Free energy of the spin-½ Ising antiferromagnet in a tilted field on the square-centred square–octagon lattice at T = 3

The infinite square-centred square–octagon lattice has sites A to E in each cell (x,y). The bonds are A–B, A–C, A–D, A–E(0,−1), B–C, B–D(−1,0), B–E, C–D, C–E, D–E and their translates, where a bare letter means cell 0. Each site has Pauli matrices X, Y, Z, and H is the sum of ZᵢZⱼ over bonds and −Xᵢ − Zᵢ over sites. Bound f = −T ln tr e^(−H/T) per site.

Bounds are rounded outwards (lower ones down, upper ones up). Gaps and their scale Δ come from the printed numbers, and Δ is rounded up.

Cover the lattice with copies of a tile of N sites. The product of their Gibbs states gives Nf ≤ −T ln tr e^(−H_tile/T) + ⟨cut bonds⟩ (Gibbs–Bogoliubov). For a lower bound, put bonds related by H's symmetries in one class, and divide each coupling in the tile by the share of its class that the tiles keep. H is then the mean of that tiling's symmetric images, and as f is concave in H, Nf is at least the scaled tile's free energy.

The tile 1 = A, 2 = B, 3 = C, 4 = D, 5 = E has the trace e^(2.29) + e^(2.11) + e^(1.83) + e^(1.39) + 2e^(1.37) + … ≈ 65.21, and the cut bonds add 0.046, so f ≤ −2.4973. It lacks a class of bond, and so gives no lower bound.

These are the bounds from the most compact tiles found, with times that leave out that search.
N | bonds kept | f ≥ | f ≤ | time
5 | 8 of 10 | – | −2.4973 | 0.01 s
10 | 17 of 20 | −2.7026 | −2.5122 | 2 s

Now order the sites by y, then x, then letter. Give each a shield, a few earlier sites, and let h be its bonds to earlier sites plus its field. By strong subadditivity, f is at least the mean over sites of ⟨h⟩ − T[S(site and shield) − S(shield)]. Each term alone is at least −T ln λmax(R), where R is e^(−h/T) traced over the site.
A has the earlier neighbour E(0,−1), and R has eigenvalues 2.112, 2.582. Its shield then grows by D(−1,0), E(1,−1).
B has the earlier neighbours A, D(−1,0), and R has eigenvalues 2.226 (×3), 3.218. Its shield then grows by E(1,−1).
C has the earlier neighbours B, A, and R has eigenvalues 2.226 (×3), 3.218. Its shield then grows by E(1,−1).
D has the earlier neighbours C, A, and R has eigenvalues 2.226 (×3), 3.218. Its shield then grows by B.
E has the earlier neighbours D, C, B, and R has eigenvalues 2.112 (×3), 2.582 (×4), 4.206.
So −(3/5) ln(2.582 × 3.218 × 3.218 × 3.218 × 4.206) gives f ≥ −3.54. The Markov entropy decomposition instead minimizes that mean over density matrices that agree wherever their images under H's symmetries overlap, with shields grown to k sites. Its gap to the best tiling's f ≤ −2.5122 is given relative to Δ = 0.490, the most that the best lower bound lets f lie below −T ln 2.
k | unknown averages | f ≥ | gap/Δ | time
1 | 98 | −2.6237 | 23% | 0.2 s
2 | 116 | −2.5997 | 18% | 0.1 s
3 | 360 | −2.5689 | 12% | 0.4 s

These are some uncertified averages in the density matrices that attain those bounds, with a dash where none of them holds the sites.
average | k = 1 | k = 2 | k = 3
⟨ZZ⟩ on A, B | −0.367 | −0.333 | −0.273
⟨ZZ⟩ on A, C | −0.122 | −0.132 | −0.138
⟨ZZ⟩ on A, E(0,−1) | −0.367 | −0.340 | −0.324
⟨X⟩ on A | 0.270 | 0.276 | 0.285
⟨Z⟩ on A | 0.108 | 0.106 | 0.111
⟨X⟩ on C | 0.300 | 0.299 | 0.299
⟨Z⟩ on C | 0.156 | 0.155 | 0.148
⟨ZZ⟩ on A, D(−1,0) | 0.929 | 0.326 | 0.307
⟨ZZ⟩ on E(0,−1), D(−1,0) | – | −0.769 | −0.757

With translations as the only lattice symmetry, k = 2 gives −2.6100. For comparison, the high-temperature series −T ln 2 − 2T⁻¹ + (14/5)T⁻² − (35/6)T⁻³ is no bound. It is set beside the bounds on f here.
T | k = 2 ≥ | tiles ≤ | series
12 | −8.481 | −8.455 | −8.468
6 | −4.459 | −4.409 | −4.441
3 | −2.600 | −2.512 | −2.651
3/2 | −1.864 | −1.728 | −2.857
3/4 | −1.667 | −1.484 | −12.036